Lehmann's bounds on three ¹Σ⁺ levels of LiHe₂⁵⁺ (line with spacings R and 2R, R = 1 bohr)

Two electrons move in the continuum around fixed nuclei: He(1), Li and He(2) lie on a line in that order, with spacings R and 2R, where R = 1. In atomic units Ĥ = h₁ + h₂ + 1/r₁₂, with h = −∇²/2 − 2/r_He(1) − 3/r_Li − 2/r_He(2). Energies omit the nuclear repulsion, 6/1 + 6/2 + 4/3 ≈ 10.333. The point group is C∞v, of whose rotations about the z axis only multiples of 45° are used to sort the states. In the sector ¹Σ⁺ (totally symmetric), the levels are E₀ ≤ E₁ ≤ …, with each multiplet counted once. Enclose the lowest few together.

Energy bounds are rounded outwards (lower ones and ρ down, upper ones up), and certified gaps are rounded up. Heights above E₀ and their percentages come from the printed bounds.

The states of h below −1.28 are counted by the eigenvalues above 1 of its Birman–Schwinger kernel. Expanding that in 1950 Sturmians, with a bound on the rest, shows that eigenvalue number 26 is at most 0.982, so there are only 25: 9×σ + 5×π + 2×δ + φ. Gaussian orbitals |i⟩ approximate those, and δ + 5×σ + 3×π more allow for correlation. Bounds on their residuals prove h ≥ Σ eᵢ|i⟩⟨i| − 1.28(1 − P), where P projects on all 38. These are the main ones used below, with their radius about the centre of charge, their mean inverse distance from each kind of centre (which shows where they sit) and their e:

orbital | √⟨r²⟩ | ⟨1/r_He(1)⟩ | ⟨1/r_Li⟩ | ⟨1/r_He(2)⟩ | e
1σ | 0.713 | 1.18 | 2.90 | 0.48 | −7.603
2σ | 1.35 | 2.03 | 1.23 | 0.44 | −4.882
3σ | 1.73 | 0.48 | 0.66 | 1.85 | −4.208
4σ | 1.7 | 0.58 | 0.90 | 0.76 | −2.937
5σ | 2.0 | 0.70 | 0.70 | 0.58 | −2.277
6σ | 2.6 | 0.74 | 0.57 | 0.36 | −2.096

Without repulsion a configuration has its bare energy, the sum of its e. A state with an electron outside P is only known to lie above −7.603 − 1.28 = −8.883, a ceiling on every bound from these orbitals. Bazley's projection restores part of the repulsion: by Cauchy–Schwarz, 1/r₁₂ is at least the operator that is (Q r₁₂ Q)⁻¹ on a set Q of configurations and 0 elsewhere, so that replacement lowers every level.

Alone in Q, a configuration is lifted by 1/⟨r₁₂⟩, which is less than its true ⟨1/r₁₂⟩, while the others stay at their bare energies. The lowest few are:

sector | configuration | bare | ⟨r₁₂⟩ | bare + 1/⟨r₁₂⟩ | ⟨1/r₁₂⟩
¹Σ⁺ | (1σ)² | −7.603 − 7.603 = −15.206 | 0.7478 | −13.87 | 1.82
¹Σ⁺ | 1σ 2σ | −7.603 − 4.882 = −12.485 | 1.045 | −11.53 | 1.31
¹Σ⁺ | 1σ 3σ | −7.603 − 4.208 = −11.811 | 2.028 | −11.32 | 0.615
¹Σ⁺ | 1σ 4σ | −7.603 − 2.937 = −10.540 | 1.724 | −9.96 | 0.832
¹Σ⁺ | 1σ 5σ | −7.603 − 2.277 = −9.880 | 1.933 | −9.36 | 0.701
¹Σ⁺ | (2σ)² | −4.882 − 4.882 = −9.764 | 1.217 | −8.94 | 1.23
¹Σ⁺ | 1σ 6σ | −7.603 − 2.096 = −9.699 | 2.339 | −9.27 | 0.566

That projection supplies a ρ ≤ Eₙ. Take the lowest n Ritz functions ψ of K correlated Gaussians, with upper bounds λ and residuals r = (Ĥ − λ)ψ. If their matrix of (Ĥ − x)(Ĥ − ρ) has k negative eigenvalues, then at least k levels lie between x and ρ, so Eₙ₋ₖ > x. That is Lehmann's bound. Even with half its kinetic energy, h is certified to stay above −13.3. So with T the electrons' kinetic energy and any s > 0, Ĥ + c ≥ (T + s)/2 for c = 26.6 + s/2. Dividing the product by Ĥ + c gives a weighted bound, in which (ρ + c)μ takes the place of ‖r‖² when x is near λ, for a certified μ ≥ 2⟨r|(T + s)⁻¹|r⟩. For comparison, "one by one" estimates the gap from applying that to single functions from the top down, each taking as its ρ the better of the result for the level above and Bazley's bound on it.

¹Σ⁺ has 14·15/2 (σ⊗σ) + 8·9/2 (π⊗π) + 3·4/2 (δ⊗δ) + 1·2/2 (φ⊗φ) = 148 configurations. With Q made from the lowest orbitals:

orbitals | size of Q | E₀ ≥ | E₁ ≥ | E₂ ≥ | E₃ ≥
1 | 1 | −13.869 | −12.485 | −11.811 | −10.540
2 | 3 | −13.839 | −11.811 | −11.493 | −10.540
3 | 6 | −13.823 | −11.520 | −11.237 | −10.540
5 | 7 | −13.815 | −11.520 | −11.236 | −10.540
8 | 13 | −13.782 | −11.513 | −11.229 | −9.905
12 | 25 | −13.775 | −11.489 | −11.209 | −9.900
18 | 47 | −13.763 | −11.486 | −11.203 | −9.878
25 | 64 | −13.761 | −11.483 | −11.202 | −9.877
31 | 94 | −13.726 | −11.461 | −11.159 | −9.872
38 | 148 | −13.650 | −11.436 | −11.131 | −9.813

Take n = 3, ρ = −9.813, s = 5 and c = 29.1. In brackets is each Ritz value's gap to its weighted lower bound, with both rounded outwards:

K | λ₀ | λ₁ | λ₂ | seconds
12 | −13.431 (1.237) | −11.277 (2.977) | −10.896 (2.693) | 0.3
24 | −13.504 (0.265) | −11.368 (0.960) | −11.011 (1.013) | 0.6
48 | −13.522 (0.052) | −11.394 (0.184) | −11.048 (0.255) | 1.7
96 | −13.5263 (0.0065) | −11.400 (0.026) | −11.055 (0.035) | 5.1
192 | −13.52674 (0.00065) | −11.4015 (0.0024) | −11.0564 (0.0037) | 17
384 | −13.526785 (0.000071) | −11.40158 (0.00026) | −11.05653 (0.00041) | 91

At K = 384, the certified gaps compare with the estimates from the matrix's diagonal alone:

level | ‖r‖²/(ρ − λ) | unweighted gap | μ(ρ + c)/(ρ − λ) | weighted gap | one by one
E₀ | 0.515/3.713785 ≈ 0.14 | 0.14 | 1.34×10⁻⁵·19.287/3.713785 ≈ 7.0×10⁻⁵ | 0.000071 | 0.00011
E₁ | 0.563/1.58858 ≈ 0.35 | 0.36 | 2.10×10⁻⁵·19.287/1.58858 ≈ 0.00025 | 0.00026 | 0.0011
E₂ | 0.584/1.24353 ≈ 0.47 | 0.47 | 2.56×10⁻⁵·19.287/1.24353 ≈ 0.00040 | 0.00041 | 0.00040

level | leading configurations (uncertified) | best enclosure | height above E₀
E₀ | (1σ)² 96% | [−13.526856, −13.526785] | —
E₁ | 1σ 2σ 50%, 1σ 3σ 48% | [−11.40184, −11.40158] | [2.124945, 2.125276] (±0.0078%)
E₂ | 1σ 3σ 49%, 1σ 2σ 45% | [−11.05694, −11.05653] | [2.469845, 2.470326] (±0.0097%)